Weighted clusters for the transverse-field Ising antiferromagnet on the bilayer J₁–J₂ square lattice, J = (1, 1, 1), h = 4

Spins 1/2 with Pauli matrices X, Y, Z sit on the infinite bilayer J₁–J₂ square lattice. Its 2D cell has two sites (A1, A2), and A1(1,0) is A1 shifted by (1,0) cells. Each cell's nine bonds form three symmetry classes:
class 1, J₁ = 1: A1–A1(1,0), A1–A1(0,1), A2–A2(1,0), A2–A2(0,1) (in a layer, making separate nets)
class 2, J₂ = 1: A1–A1(1,1), A1–A1(1,−1), A2–A2(1,1), A2–A2(1,−1) (in a layer, making separate nets)
class 3, J₃ = 1: A1–A2 (rungs, making dimers)
H = Σ J ZᵢZⱼ − h Σ Xᵢ counts each bond once, with h = 4. Bound the ground-state energy per site, e.

Bounds are rounded outwards (lower ones down, upper ones up). Unless stated otherwise, gaps and percentages come from the printed numbers.

Let z₁, z₂, z₃ be the means of ⟨ZZ⟩ over each class and x that of ⟨X⟩ over the sites. Then e = 2z₁ + 2z₂ + 0.5 z₃ − 4x. A site's X term anticommutes with its half of its bonds, of norm 4.5. Their squares add, so e ≥ −√(4² + 4.5²) ≥ −6.0208.

Any state bounds e from above. These repeat a unit along the given cell vectors, perhaps with commuting or disjoint gates on top, so that interval arithmetic can evaluate them on the infinite lattice.
optimized unit | repeated by | e ≤
four unentangled spins | (1,0) (0,2) | −4.1 + 10⁻⁶
four spins with 18 commuting gates exp(−iθSᶻSᶻ), one a bond, in local axes | (1,0) (0,2) | −4.2108
one 16-site cluster | (2,2) (2,−2) | −4.1646
one 16-site cluster joined by four 4-site gates | (2,2) (2,−2) | −4.1971

For Anderson's cluster bound, spread one cell's total couplings, 4 for z₁, 4 for z₂, 1 for z₃ and −8 for x, over the matching terms in a cluster, to make an operator W. Averaged over its symmetry copies, ⟨W⟩ = 2e in the ground state, so e ≥ λ/2 for its lowest eigenvalue λ. The weights can be tuned, and other terms added with weights that cancel over equivalent places, since neither changes that average. These are five of 37 clusters tried with tuned weights, each the best trade-off of bound and simplicity in its size range, except IV, picked as a weaker contrast:
I, a triangle with three of its 15 neighbours: A1, A1(1,0), A1(0,−1), A1(1,−1), A2, A1(−1,1)
II, a triangle with four of its 15 neighbours: A1, A1(1,0), A1(0,−1), A1(1,−1), A2, A1(1,1), A1(−1,−1)
III, A1 with its nine neighbours: A1, A2, A1(1,0), A1(−1,0), A1(0,1), A1(0,−1), A1(1,1), A1(1,−1), A1(−1,1), A1(−1,−1)
IV, a class-3 bond with eight of its 16 neighbours: A1, A2, A1(1,0), A1(−1,0), A1(0,1), A1(0,−1), A2(1,0), A2(−1,0), A2(0,1), A2(0,−1)
V, A1 with its nine neighbours and three further sites: A1, A1(−1,0), A1(1,0), A1(0,1), A1(0,−1), A1(−1,1), A1(−1,−1), A2, A1(−2,0), A1(1,1), A1(1,−1), A1(0,2), A1(0,−2)

The table has certified lower bounds on e, with the number of free weights in brackets. The gap is from a row's best bound to the best trial state's energy, relative to that energy's magnitude, 4.2108.
cluster | sites | bonds by class | equal weights | tuned weights | added pair terms | added three-site terms | gap | seconds
I | 6 | 4+3+1 | −4.6774 | −4.5179 (7) | −4.4660 (16) | −4.4647 (39) | 6.0% | 0.5
II | 7 | 6+4+1 | −4.6771 | −4.4558 (8) | −4.4120 (19) | −4.4096 (65) | 4.7% | 1
III | 10 | 12+8+1 | −4.5672 | −4.3701 (5) | −4.3534 (12) | −4.3527 (48) | 3.4% | 4
IV | 10 | 8+8+5 | −4.5431 | −4.5219 (2) | −4.5197 (4) | −4.5193 (11) | 7.3% | 1
V | 13 | 15+14+1 | −4.5458 | −4.3515 (22) | not run | not run | 3.3% | 17
On V, tuned weights close 58% of the gap from −4.5458. The 7 sites of II beat the 10 of IV by 0.1097.

Number the sites of III from 1 to 10. Each row's terms share its weight evenly.
for | terms | equal weight | mean in a ground state of that W | tuned weight
z₁ | 1–3, 1–4, 1–5, 1–6 | 4/3 | −0.018 | 2.4
z₁ | 3–7, 3–8, 4–9, 4–10, 5–7, 5–9, 6–8, 6–10 | 8/3 | −0.090 | 1.6
z₂ | 1–7, 1–8, 1–9, 1–10 | 2 | −0.342 | 3.7
z₂ | 3–5, 3–6, 4–5, 4–6 | 2 | −0.324 | 0.3
z₃ | 1–2 | 1 | −0.590 | 1
x | 1 | −0.8 | 0.675 | −5.4
x | 2 | −0.8 | 0.799 | −0.6
x | 3, 4, 5, 6 | −3.2 | 0.884 | −0.2
x | 7, 8, 9, 10 | −3.2 | 0.918 | −1.8
Equal weights let x be 0.675 on site 1 but 0.918 on the equivalent site 7. Tuning gives these two terms the weights −5.4 and −0.45, and both means become 0.885 in a mixture of the tuned W's lowest states. With these rounded weights, interval Cholesky factorization proves W ≥ −8.7409, so e ≥ −4.3705. The table's −4.3701 comes from a separate certificate, with the weights tuned to seven decimals.

That optimum still tells apart operators that the lattice makes equivalent. Added terms equalize the sets (a), (b) and (c) in turn, each the best of up to four tried, using three of the seven further free weights.
set | added terms | mean just before its turn | weight
(a) | Y₁Y₇, Y₁Y₈, Y₁Y₉, Y₁Y₁₀ | 0.122 | −1.51
(a) | Y₄Y₅, Y₄Y₆, Y₃Y₅, Y₃Y₆ | 0.174 | 1.51
(b) | X₁X₇, X₁X₈, X₁X₉, X₁X₁₀ | 0.814 | 1.5
(b) | X₄X₅, X₄X₆, X₃X₅, X₃X₆ | 0.809 | −1.5
(c) | Y₁Y₃, Y₁Y₅, Y₁Y₄, Y₁Y₆ | 0.084 | −0.34
(c) | Y₃Y₇, Y₄Y₉, Y₅Y₇, Y₆Y₈, Y₃Y₈, Y₅Y₉, Y₄Y₁₀, Y₆Y₁₀ | 0.099 | 0.34
The nine earlier weights are now 2.27, 1.73, 2.31, 1.69, 1, −5.56, −0.46, −0.05, −1.93. With this rounding, W ≥ −8.7099, so e ≥ −4.3550, a gain of 0.0155. With unrounded weights, the three steps bring 75.7%, 16.7% and 7.6% of the gain. The table's −4.3534 comes from a separate certificate, with all twelve free weights tuned to seven decimals.

The best lower bound is the table's entry for V with tuned weights, whose certificate isn't printed. So −4.3515 ≤ e ≤ −4.2108, which is 0.1108 to 0.2515 below the unentangled state's −4.1.
uncertified mean | optimum of cluster V | best trial state | difference × coefficient in e
z₁ | −0.0827 | −0.0517 | 0.0620
z₂ | −0.2337 | −0.1684 | 0.1306
z₃ | −0.3009 | −0.1838 | 0.0586
x | 0.8920 | 0.9197 | −0.1108
The last column adds up to 0.1404, which differs from cluster V's gap of 0.1407 owing to rounding.

Retuning cluster III, without added terms, at other values of h gives these bounds, beside its uncertified means:
h | e ≥ | z₁ | z₂ | z₃ | x
1 | −2.6011 | −0.0004 | −0.96 | −0.96 | 0.20
2 | −2.9252 | −0.01 | −0.79 | −0.80 | 0.46
3 | −3.5391 | −0.05 | −0.46 | −0.50 | 0.75
5 | −5.2822 | −0.07 | −0.18 | −0.22 | 0.93
6 | −6.2277 | −0.07 | −0.14 | −0.17 | 0.96
8 | −8.1637 | −0.06 | −0.09 | −0.11 | 0.98
Used as a trial state at another h, the original ground state has energy e + (−x)(h − 4), which can't be below that row's bound. Since e ≤ −4.2108, h = 8 gives x ≤ (−8.1637 + 4.2108)/(−4) ≤ 0.989 and h = 3 gives x ≥ (−3.5391 + 4.2108)/1 ≥ 0.671.